Weighted clusters for the spin-1 bilinear-biquadratic model on the bond-decorated kagome lattice, b = −2

Spins 1 sit on the infinite kagome lattice with an extra site on every bond. Its 2D cell has nine sites (A1 to A3, B1 to B6), and B2(0,−1) is B2 shifted by (0,−1) cells. Each cell's twelve bonds are equivalent, with J = 1: A1–B1, A1–B2, A1–B4, A1–B5, A2–B1, A2–B2(0,−1), A2–B3, A2–B6(−1,0), A3–B3, A3–B4, A3–B5(1,−1), A3–B6.
H = Σ J [Sᵢ·Sⱼ + b (Sᵢ·Sⱼ)²] counts each bond once, with b = −2 and ħ = 1. Bound the ground-state energy per site, e.

Bounds are rounded outwards (lower ones down, upper ones up). Unless stated otherwise, gaps and percentages come from the printed numbers.

Let c be the mean of ⟨S·S⟩ over the bonds and q that of ⟨(S·S)²⟩ over the bonds. Then e = (4/3)c − (8/3)q. One bond has S·S = −2, −1, 1 at total spin 0, 1, 2, with levels −10, −3, −1. Term by term, e ≥ −(4/3) × 10 > −13.3334.

Any state bounds e from above. These repeat a unit along the given cell vectors, perhaps with commuting or disjoint gates on top, so that interval arithmetic can evaluate them on the infinite lattice.
optimized unit | repeated by | e ≤
nine unentangled spins | (1,0) (0,1) | −6.6666
one 9-site cluster | (1,0) (0,1) | −7.6308
one 10-site and one 8-site cluster joined by four 3-site gates | (1,0) (1,−2) | −7.8678

For Anderson's cluster bound, spread one cell's total couplings, 12 for c and −24 for q, over the matching terms in a cluster, to make an operator W. Averaged over its symmetry copies, ⟨W⟩ = 9e in the ground state, so e ≥ λ/9 for its lowest eigenvalue λ. The weights can be tuned, and other terms added with weights that cancel over equivalent places, since neither changes that average. These are six of 44 clusters tried with tuned weights, each the best trade-off of bound and simplicity in its size range, except III, picked as a weaker contrast:
I, A1 with three of its four neighbours: A1, B1, B2, B4
II, A1 with its four neighbours: A1, B1, B2, B4, B5
III, a hexagon: A1, B1, A2, B3, A3, B4
IV, A1 with its four neighbours and two further sites: A1, B1, B2, B4, B5, A2, A2(0,1)
V, B1 with its two neighbours and five further sites: B1, A1, A2, B3, B4, A3, B6, B5(1,−1)
VI, B1 with its two neighbours and seven further sites: B1, A1, A2, B3, B4, A3, B5, B6(−1,0), B2, B2(0,−1)

The table has certified lower bounds on e, with the number of free weights in brackets. The gap is from a row's best bound to the best trial state's energy, relative to 4.3122, that state's depth below the infinite-temperature energy −32/9.
cluster | sites | bonds | equal weights | tuned weights | added pair terms | added four-site terms | gap | seconds
I | 4 | 3 | −8.6428 | −8.6428 (4) | none free | none free | 18% | <0.1
II | 5 | 4 | −8.1154 | none free | none free | none free | 5.7% | <0.1
III | 6 | 6 | −9.3102 | none free | none free | none free | 33% | <0.1
IV | 7 | 6 | −9.1739 | −8.0940 (4) | −8.0854 (6) | −8.0851 (9) | 5.0% | 0.5
V | 8 | 8 | −8.5704 | −8.0852 (6) | −8.0106 (14) | −8.0050 (32) | 3.2% | 4
VI | 10 | 10 | −8.2305 | −8.0242 (8) | −7.9500 (26) | not run | 1.9% | 25
On VI, tuned weights close 57% of the gap from −8.2305 and added pair terms 20%. The 5 sites of II beat the 6 of III by 1.1948.

Number the sites of VI from 1 to 10. Each row's terms share its weight evenly.
for | terms | equal weight | mean in a ground state of that W | tuned weight
c | 1–2, 1–3 | 2.4 | −1.045 | 5.12
c | 2–5, 3–4 | 2.4 | −0.901 | 3.63
c | 2–7, 3–8 | 2.4 | −1.218 | 2.01
c | 2–9, 3–10 | 2.4 | −1.218 | 2.01
c | 4–6, 5–6 | 2.4 | −1.348 | −0.77
q | 1–2, 1–3 | −4.8 | 2.339 | −6.2
q | 2–5, 3–4 | −4.8 | 2.186 | −5
q | 2–7, 3–8 | −4.8 | 2.583 | −5.78
q | 2–9, 3–10 | −4.8 | 2.583 | −5.78
q | 4–6, 5–6 | −4.8 | 2.876 | −1.24
Equal weights let q be 2.186 on 2–5 but 2.876 on the equivalent 4–6. Tuning gives these two terms the weights −2.5 and −0.62, and both means become 2.443 in a mixture of the tuned W's lowest states. For total Sᶻ = 2, 3, 4, 5, 6, W's lowest levels are −72.2173, −72.2173, −72.2173, −72.2038, −72.2038, and no other sector goes below the least of them. With these rounded weights, interval Cholesky factorization proves W ≥ −72.2174, so e ≥ −8.0242.

That optimum still tells apart operators that the lattice makes equivalent. Added terms equalize the sets (a), (b) and (c) in turn, each the best of up to four tried, using four of the 18 further free weights.
set | added terms | mean just before its turn | weight
(a) | S·S on 2–8, 3–7 | −0.671 | 0.7
(a) | S·S on 6–9, 6–10 | −0.963 | −0.7
(b) | S·S on 2–10, 3–9 | −0.671 | 0.7
(b) | S·S on 6–7, 6–8 | −0.887 | −0.7
(c) | S·S on 1–4, 1–5 | 0.839 | −3.2
(c) | S·S on 4–5 | 0.843 | −0.1
(c) | S·S on 7–9, 8–10 | 0.929 | 3.3
The ten earlier weights are now 1.9, 0.6, 4.3, 4.3, 0.9, −8.2, −7.2, −4, −4, −0.6. With this rounding, W ≥ −71.7803, so e ≥ −7.9756, a gain of 0.0486. With unrounded weights, the three steps bring 29%, 18% and 53% of the gain. The table's −7.9500 comes from a separate certificate, with all 26 free weights tuned to seven decimals.

The best lower bound is the table's entry for VI with added pair terms, whose certificate isn't printed. So −7.9500 ≤ e ≤ −7.8678, which is 1.2012 to 1.2834 below the unentangled state's −6.6666. Diagonalizing 9 sites with periods (1,0) (0,1) gives an uncertified −7.9768, which the lower bound rules out for the infinite lattice.
uncertified mean | optimum of cluster VI | best trial state | difference × coefficient in e
c | −1.1187 | −1.1076 | 0.0148
q | 2.4218 | 2.3966 | 0.0672
The last column adds up to 0.0820, which differs from cluster VI's gap of 0.0822 owing to rounding.

Retuning cluster V, without added terms, at other values of b gives these bounds, beside its uncertified means:
b | e ≥ | c | q
−3.5 | −13.0266 | −1.10 | 2.48
−3 | −11.3757 | −1.11 | 2.47
−2.5 | −9.7281 | −1.13 | 2.47
−1.5 | −6.4496 | −1.17 | 2.45
−1 | −4.8259 | −1.20 | 2.42
0 | −1.6653 | −1.25 | 2.28
Used as a trial state at another b, the original ground state has energy e + ((4/3)q)(b + 2), which can't be below that row's bound. Since e ≤ −7.8678, b = 0 gives q ≥ (−1.6653 + 7.8678)/(8/3) ≥ 2.325 and b = −3.5 gives q ≤ (−13.0266 + 7.8678)/(−2) ≤ 2.580.